Casimir bounds for Fe₆V as a sulfide-bridged vertex-sharing double cubane

Sites 1, 2, 4, 5 are Fe²⁺ (s = 2); sites 3, 7 are Fe³⁺ (s = 5/2); site 6 is V³⁺ (s = 1). H = Σ J Sᵢ·Sⱼ over 12 bonds (model values, cm⁻¹):
J = 250 on 3–4, 5–7
J = 200 on 4–6, 6–7
J = 100 on 1–3, 1–4, 2–3, 2–4, 4–5, 4–7, 5–6
J = 50 on 1–2
Bound E₀, the lowest of its 67,500 energies, by splitting H into solvable pieces.

Bounds are rounded outwards (lower ones down, upper ones up). Gaps, the slack and its shares come from the printed numbers.

If H is a sum of pieces, E₀ is at least the sum of their lowest eigenvalues. S(A) sums the spins on the sites A, so S(A)² = Σ s(s+1) + 2Σ Sᵢ·Sⱼ. Two such spins of sizes a and b, coupled to c (written a ⊗ b → c), have S(A)·S(B) = [c(c+1) − a(a+1) − b(b+1)]/2. Images are under (1 2).

Minimizing each bond, E₀ ≥ −50×2×(2 + 1) − 3×100×2×(5/2 + 1) − 3×100×2×(2 + 1) − 2×250×2×(5/2 + 1) − 200×1×(2 + 1) − 100×1×(2 + 1) − 200×1×(5/2 + 1) = −9300. That would need S₄·S(1,2,3,5,6,7) = −3×6 − 2×7 − 3 = −35, below its minimum −26.

A star is a site with some of its neighbours. A linear program shares the couplings among stars:
  25 S₄·S(1,2,3,5,6) ≥ −25×2×(19/2 + 1) = −525
  75 S₃·S(1,2,4) ≥ −75×(5/2)×(6 + 1) = −1312.5
  75 S₄·S(1,3,6) ≥ −75×2×(11/2 + 1) = −975; likewise S₄·S(2,3,6)
  75 S₅·S(4,6,7) ≥ −75×2×(11/2 + 1) = −975
  25 S₆·S(4,5,7) ≥ −25×1×(13/2 + 1) = −187.5
  100 S₇·S(4,5,6) ≥ −100×(5/2)×(5 + 1) = −1500
  25 S₁·S(2,3) ≥ −25×2×(9/2 + 1) = −275; likewise S₂·S(1,3)
  75 S₇·S(5,6) ≥ −75×(5/2)×(3 + 1) = −750
Pairs in several pieces get their full J: 2×25 = 50 on 1–2; 75 + 25 = 100 on 1–3, 1–4, 4–5, 5–6; 3×75 + 25 = 250 on 3–4; 2×75 + 2×25 = 200 on 4–6; 100 + 2×75 = 250 on 5–7; 100 + 75 + 25 = 200 on 6–7 (and pairs equivalent by symmetry). So E₀ ≥ −525 − 1312.5 − 2×975 − 975 − 187.5 − 1500 − 2×275 − 750 = −7750. No weights do better: ⟨Sᵢ·Sⱼ⟩ = −5.5 on 1–2, 1–3, 2–3; −4 on 1–4, 2–4, 4–5; −6.5 on 3–4; −2.5 on 4–6; −5 on 4–7; −2 on 5–6; −7 on 5–7; −3 on 6–7 obeys all such inequalities at this energy. But it makes S(1,2,3,4)² = 26.75 + 2×(−3×5.5 − 2×4 − 6.5) = −35.25, below its minimum 0.75.

Adding triangles and tetrahedra:
  25 S(1,2,3,4)² ≥ 25×(1/2)×(3/2) = 18.75
  50 S(4,5,6,7)² ≥ 50×(1/2)×(3/2) = 37.5
  25 S(1,3,4)² ≥ 25×(1/2)×(3/2) = 18.75; likewise S(2,3,4)²
  100 S₄·S(3,6) ≥ −100×2×(7/2 + 1) = −900
  100 S₇·S(5,6) ≥ −100×(5/2)×(3 + 1) = −1000
  50 S₅·S₇ ≥ −50×2×(5/2 + 1) = −350
Pairs in several pieces get their full J: 2×50 = 100 on 1–3, 1–4; 100 + 3×50 = 250 on 3–4; 2×100 = 200 on 4–6, 6–7; 2×100 + 50 = 250 on 5–7 (and pairs equivalent by symmetry). Subtract the squares' s(s+1) terms, 275×6 + 125×8.75 + 50×2 = 2843.75. So E₀ ≥ 18.75 + 37.5 + 2×18.75 − 900 − 1000 − 350 − 2843.75 = −5000. Bicliques such as S(1,2)·S(3,4) gain nothing.

S(A)², S(B)² and S(A)·S(B) commute, so mixed pieces are solvable too, bonded or not:
  100 S(1,2)·S(3,4) + 25 S(1,2)² + 87.5 S(3,4)² is least at 4 ⊗ 5/2 → 3/2: 100×(−12.5) + 25×20 + 87.5×8.75 = 15.625
  100 S₄·S(5,6,7) + 100 S(5,6,7)² is least at 2 ⊗ 3/2 → 1/2: 100×(−4.5) + 100×3.75 = −75
  75 S₄·S(3,6) ≥ −75×2×(7/2 + 1) = −675
  25 S₄·S₆ ≥ −25×1×(2 + 1) = −75
  −100 S₅·S₆ ≥ −100×2×1 = −200
  50 S₅·S₇ ≥ −50×2×(5/2 + 1) = −350
Pairs in several pieces get their full J: 175 + 75 = 250 on 3–4; 100 + 75 + 25 = 200 on 4–6; 200 − 100 = 100 on 5–6; 200 + 50 = 250 on 5–7. Subtract the squares' s(s+1) terms, 237.5×6 + 187.5×8.75 + 100×2 = 3265.625. So E₀ ≥ 15.625 − 75 − 675 − 75 − 200 − 350 − 3265.625 = −4625.

Any state's mean energy bounds E₀ from above. A collinear state with 2, 3, 5, 6 down frustrates 1–4, 2–3, 4–7, 5–6 and gives −2×1250 − 2×500 − 3×400 − 200 + 200 + 400 + 2×500 = −3300. In a coupled state Sᵢ acts as gᵢS(A) (projection theorem), with g = 1 at first. Joining A to B adds the energy K times the product S(A)·S(B), where K = Σ J gᵢgⱼ over the bonds between them:
  S₅ with S₇, 2 ⊗ 5/2 → 1/2: product (0.75 − 6 − 8.75)/2 = −7, K = 250, energy −1750; g scales by (6 − 7)/0.75 = −4/3 and 7/3.
  S(5,7) with S₆, 1/2 ⊗ 1 → 1/2: product (0.75 − 0.75 − 2)/2 = −1, K = 100×(−4/3) + 200×(7/3) = 1000/3, energy −1000/3; g scales by (0.75 − 1)/0.75 = −1/3 and 4/3.
  S₃ with S(5,6,7), 5/2 ⊗ 1/2 → 3: product (12 − 8.75 − 0.75)/2 = 1.25, K = 0, energy 0; g scales by (8.75 + 1.25)/12 = 5/6 and 1/6.
  S(3,5,6,7) with S₄, 3 ⊗ 2 → 1: product (2 − 12 − 6)/2 = −8, K = 250×(5/6) + 100×(2/27) + 200×(2/9) + 100×(−7/54) = 2225/9, energy −17800/9; g scales by (12 − 8)/2 = 2 and −1.
  S₁ with S₂, 2 ⊗ 2 → 1: product (2 − 6 − 6)/2 = −5, K = 50, energy −250; g scales by 1/2 and 1/2.
  S(1,2) with S(3…7), 1 ⊗ 1 → 0: product (0 − 2 − 2)/2 = −2, K = 2×100×(1/2)×(5/3) + 2×100×(−1)×(1/2) = 200/3, energy −400/3.
So E₀ ≤ −1750 − 1000/3 − 17800/9 − 250 − 400/3 = −40000/9, with S = 0.

method | certified E₀ | relative gap to −4494.2
12 bonds | ≥ −9300.0 | 107%
+ 81 stars | ≥ −7750.0 | 72%
+ 10 triangles and tetrahedra | ≥ −5000.0 | 11%
+ 6 bicliques | ≥ −5000.0 | 11%
6 pieces as above | ≥ −4625.0 | 2.9%
best mixed pieces found (0.3 s) | ≥ −4607.8 | 2.5%
SDP, ⟨O†O⟩ ≥ 0 for O linear in the spins (16 moments, <0.1 s) | ≥ −5007.3 | 11%
SDP, O quadratic (167 moments, <0.1 s) | ≥ −4500.9 | 0.15%
collinear | ≤ −3300.0 | 27%
coupled | ≤ −4444.4 | 1.1%
diagonalization (blocks ≤ 1053, 2 s) | −4494.3 to −4494.2 | 0

Uncertified ⟨Sᵢ·Sⱼ⟩, averaged over images, in the ground state (coupled state in brackets): −5.00 (−5.00) on 1–2, −1.70 (−1.67) on 1–3, 0.99 (1.00) on 1–4, −6.55 (−6.67) on 3–4, −2.22 (−0.59) on 4–5, −2.05 (−1.78) on 4–6, 2.84 (1.04) on 4–7, 1.80 (1.33) on 5–6, −6.91 (−7.00) on 5–7, −2.85 (−2.33) on 6–7. The last split's slack, −4494.2 + 4625 = 130.8, divides among its pieces by how far their means in that state (from unrounded correlations) exceed their minima:
piece | mean | minimum | share with images
100 S(1,2)·S(3,4) + 25 S(1,2)² + 87.5 S(3,4)² | 53 | 15.625 | 29%
75 S₄·S(3,6) | −645 | −675 | 23%
25 S₄·S₆ | −51.3 | −75 | 18%
−100 S₅·S₆ | −180 | −200 | 15%
100 S₄·S(5,6,7) + 100 S(5,6,7)² | −60.3 | −75 | 11%
50 S₅·S₇ | −345.3 | −350 | 4%

Diagonalization finds S = 0 for the ground state. It puts other total spins, led by 1, above −4472.9, so at least 21.3 cm⁻¹ higher.